Anticommutation bounds for Ising bonds with mixed axes on a polyhedron of 4 triangles, 4 pentagons and 2 hexagons

With Pauli matrices X, Y, Z on 14 sites, H is the sum of
−XᵢXⱼ on i–j = 1–2, 1–3, 1–10, 2–3, 2–7, 6–14, 11–12, 12–13, 12–14, 13–14
−ZᵢZⱼ on i–j = 3–4, 4–11, 9–10, 9–13, 10–11
−2YᵢYⱼ on i–j = 3–5, 4–5, 5–6, 6–7, 7–8, 8–9, 8–13
Bound its lowest eigenvalue E₀.

Bounds, including those on the stars' eigenvalues, are rounded outwards (lower ones down, upper ones up). Percentages come from the printed bounds.

The 22 terms alone give E₀ ≥ −15×1 − 7×2 = −29. If strings P anticommute in pairs, (Σ cP)² = Σ c². Split H into such groups, and add up their minima:
  −X₁X₃ − Z₃Z₄ − 2Y₃Y₅ ≥ −√6
  −X₂X₇ − 2Y₇Y₈ ≥ −√5
  −X₆X₁₄ − 2Y₅Y₆ ≥ −√5
  −X₁₁X₁₂ − Z₁₀Z₁₁ ≥ −√2
  −X₁₃X₁₄ − Z₉Z₁₃ − 2Y₈Y₁₃ ≥ −√6
  −Z₄Z₁₁ − 2Y₄Y₅ ≥ −√5
  −Z₉Z₁₀ − 2Y₈Y₉ ≥ −√5
  the 6 terms left, one by one, ≥ −7
So E₀ ≥ −5×1 − 2×√6 − 4×√5 − √2 − 2 ≥ −22.258.

Halving some terms between two groups does better:
  −X₁X₂ ≥ −1
  −X₁X₃ − 0.5Z₃Z₄ − Y₃Y₅ ≥ −1.5
  −X₁X₁₀ − 0.5Z₁₀Z₁₁ ≥ −√1.25
  −X₂X₃ − 0.5Z₃Z₄ − Y₃Y₅ ≥ −1.5
  −0.5X₂X₇ − 2Y₆Y₇ ≥ −√4.25
  −0.5X₂X₇ − 2Y₇Y₈ ≥ −√4.25
  −X₆X₁₄ − 2Y₅Y₆ ≥ −√5
  −X₁₁X₁₂ − 0.5Z₁₀Z₁₁ ≥ −√1.25
  −X₁₂X₁₃ − 0.5Z₉Z₁₃ − Y₈Y₁₃ ≥ −1.5
  −X₁₂X₁₄ ≥ −1
  −X₁₃X₁₄ − 0.5Z₉Z₁₃ − Y₈Y₁₃ ≥ −1.5
  −Z₄Z₁₁ − 2Y₄Y₅ ≥ −√5
  −Z₉Z₁₀ − 2Y₈Y₉ ≥ −√5
So E₀ ≥ −2×1 − 4×1.5 − 2×√1.25 − 2×√4.25 − 3×√5 ≥ −21.068.

Or split H into stars, each with half of each of one site's bonds. Their lowest eigenvalues are at least −1.5 for {1,2,12,14}, −1.501 for {3,13}, −1.415 for {4,9}, −3 for {5,8}, −2.062 for {6,7} and −1.119 for {10,11}, so E₀ ≥ −24.194.

From above, take a stabilizer state with X₁X₂ = X₁X₃ = X₁X₁₀ = X₁₁X₁₂ = X₁₂X₁₃ = X₁₂X₁₄ = Y₄Y₅ = Y₅Y₆ = Y₆Y₇ = Y₇Y₈ = Y₈Y₉ = +1. Then X₂X₃ = X₁X₂·X₁X₃ = +1 and X₁₃X₁₄ = X₁₂X₁₃·X₁₂X₁₄ = +1. The other 9 terms average 0, as each anticommutes with one of these (X₂X₇ with Y₆Y₇, X₆X₁₄ with Y₅Y₆, Z₃Z₄ with X₁X₃, Z₄Z₁₁ with X₁₁X₁₂, Z₉Z₁₀ with X₁X₁₀, Z₉Z₁₃ with X₁₂X₁₃, Z₁₀Z₁₁ with X₁X₁₀, Y₃Y₅ with X₁X₃, …). So E₀ ≤ −5×2 − 8×1 = −18.

A Lanczos vector on 16,384 states certifies E₀ ≤ −20.70135. Relative to that upper bound, the groups are 1.8% off, the stars 17% and the stabilizer state 13%. A moment bound minimizes ⟨H⟩ requiring only ⟨O†O⟩ ≥ 0, for O in the span of 1 and:
  the 42 single Paulis (77 moments after symmetry): no gain over −29
  the 22 terms, knowing only which anticommute (Lovász): E₀ ≥ −21.033, 1.6% off
  the terms, with their true products (119 moments): E₀ ≥ −21.033, 1.6% off
  + all strings on a site or bond (565 moments, 0.2 s): E₀ ≥ −20.745, 0.21% off
  + products of touching terms (896 moments, 0.5 s): E₀ ≥ −20.70183, 0.0023% off
  + products of any two terms (3457 moments, 18 s): E₀ ≥ −20.70136, <0.001% off

Uncertified means of each type of term:
term | Lovász | last relaxation | a ground state
XX | 0.709 | 0.692 | 0.692
ZZ | 0.401 | 0.319 | 0.319
YY | 0.853 | 0.871 | 0.871